Boundary terms in a cluster bound for the infinite-U Hubbard model on the chain at n = 5/8

Spin-½ electrons move on an infinite one-dimensional lattice, and the operators c are projected so that no site is doubly occupied. The bonds are j–(j+1). Each site has two bonds.

  H = −Σ_bonds t T_ij,

with T_ij = Σ_σ (c†_iσ c_jσ + h.c.) and n_i = n_i↑ + n_i↓. Here t = 1. There are n = 5/8 electrons per site, and e is the ground-state energy per site.

Take 8 consecutive sites, numbered 1 to 8. Which equalities between the means of equivalent operators raise its lower bound on e most, starting from equal weights?

Bounds are rounded outwards (lower ones down, upper ones up). Gaps and percentages come from the printed numbers.

Averaging a ground state over the lattice's symmetries keeps its energy and gives equivalent terms equal means. So if a cluster operator h has the same total coefficient, for each type of term, as one cell of H − μ Σ n_i, then e − 0.625μ = ⟨h⟩, which is at least the lowest level λ of h over all sectors of particle number and Sᶻ. Each bound has its own best μ, and a cluster's means refer to a mixture of the lowest states of h with the right density. The cluster has the bonds 12 23 34 45 56 67 78. Equal weights give
  h = −(1/7)(T_12 + T_23 + T_34 + T_45 + T_56 + T_67 + T_78) − μ[0.125(n_1 + n_2 + n_3 + n_4 + n_5 + n_6 + n_7 + n_8)],
and e ≥ −0.6303 at μ ≈ 1.14. The largest sector has 560 states. Some of the means that should agree are (uncertified)
  T_12 0.712, T_23 0.626, T_34 0.511, T_45 0.712;
  n_1 0.716, n_2 0.526, n_3 0.667, n_4 0.592.

Upper bounds come from trial states. Uncorrelated sites, filled at random, have energy 0. A Fermi sea with one fixed spin direction on each site (a net spin of 0.31 per site) gives e ≤ −0.5881. Matrix-product states of bond dimension 16 and 40 give e ≤ −0.5880 and −0.5881, the last with Sᶻ = 5/16 per cell. A gap is the distance from a lower bound to −0.5881, relative to the energy 0.5881 gained over the uncorrelated sites.

If operators F and G are equivalent in the lattice, a multiple of F − G may be added to h, and the best one forces ⟨F⟩ = ⟨G⟩. Below, operators are averaged over the permutations generated by (1 8)(2 7)(3 6)(4 5). We write S_i for the spin at i. For the five types of operator whose means disagree most, among simple ones on up to three orbitals, imposing just the most violated relation gives
  n_3 T_12 − n_2 T_34, with mean 0.295: e ≥ −0.6190;
  n_1 T_45 − n_2 T_56, with mean 0.240: e ≥ −0.6224;
  T_45 − T_34, with mean 0.201: e ≥ −0.6264;
  n_1 n_6 − n_2 n_7, with mean 0.199: e ≥ −0.6224;
  n_1 − n_2, with mean 0.190: e ≥ −0.6226.
Each step below makes such trials and keeps the best, reoptimizing all coefficients.
step | F | G | ⟨F⟩, ⟨G⟩ before | both after | lower bound | its rise as a share of the starting gap
1 | n_3 T_12 | n_2 T_34 | 0.594, 0.299 | 0.438 | −0.6190 | 27%
2 | n_1 | n_3 | 0.735, 0.575 | 0.628 | −0.6112 | 18%
3 | n_2 T_34 | n_3 T_45 | 0.492, 0.410 | 0.467 | −0.6068 | 10%
4 | T_35 | T_13 | −0.011, −0.234 | −0.005 | −0.6068 | 0%
5 | n_2 n_3 | n_4 n_5 | 0.322, 0.251 | 0.299 | −0.6054 | 3.3%
6 | n_3 T_78 | n_2 T_67 | 0.417, 0.375 | 0.396 | −0.6047 | 1.7%
7 | n_1 T_45 | n_2 T_56 | 0.395, 0.377 | 0.388 | −0.6044 | 0.7%
8 | n_4 T_12 | n_3 T_56 | 0.372, 0.356 | 0.364 | −0.6041 | 0.7%
9 | n_3 n_6 | n_2 n_5 | 0.397, 0.385 | 0.389 | −0.6039 | 0.5%
10 | S_1·S_4 | S_3·S_6 | −0.159, −0.231 | −0.017 | −0.6039 | 0%
11 | n_2 n_3 n_6 | n_1 n_2 n_5 | 0.175, 0.169 | 0.173 | −0.6037 | 0.5%
12 | n_2 n_4 n_5 | n_1 n_3 n_4 | 0.182, 0.178 | 0.180 | −0.6037 | 0%
13 | n_1 n_6 | n_2 n_7 | 0.389, 0.386 | 0.388 | −0.6037 | 0%

At step 3 the largest mismatch, 0.108 between T_35 and T_13, would have gained almost nothing, against 0.0044 for the one kept. Steps 1, 3, 4, 5, 6, 7, 8, 9, 10, 11, 12 and 13 bring in operators that h did not contain. Rounded to three decimals, which removes steps 4 and 10, the final certificate, at μ = 0.844, adds to h
  0.126(n_3 T_12 − n_2 T_34) + 0.129(n_1 − n_3) + 0.158(n_2 T_34 − n_3 T_45) + 0.049(n_2 n_3 − n_4 n_5) + 0.028(n_3 T_78 − n_2 T_67) + 0.065(n_1 T_45 − n_2 T_56) + 0.076(n_4 T_12 − n_3 T_56) + 0.029(n_3 n_6 − n_2 n_5) + 0.055(n_2 n_3 n_6 − n_1 n_2 n_5) + 0.022(n_2 n_4 n_5 − n_1 n_3 n_4) + 0.008(n_1 n_6 − n_2 n_7).
With 0, 1, 2, … electrons the lowest levels are about 0.00, −0.40, −0.79, −1.03, −1.113, −1.131, −1.127, −1.07, −0.84. The proved minimum gives e ≥ −1.1312 + 0.844 × 0.625 = −0.6037.

Optimizing the weights of H's terms imposes 6 relations and gives −0.6036. Whole families, with S_ij = ½ c†_i σ c_j + h.c. (σ being the Pauli matrices), add next to nothing to that. The trials were of T_ij, n_i n_j, S_i·S_j, n_k T_ij, S_k·S_ij, n_k n_i n_j and n_k S_i·S_j, each alone, and of those on two orbitals together.

Result: −0.6036 ≤ e ≤ −0.5881, a gap of 2.6%. The lower bound comes from optimizing the weights of H's terms, by a separate certificate that is not shown.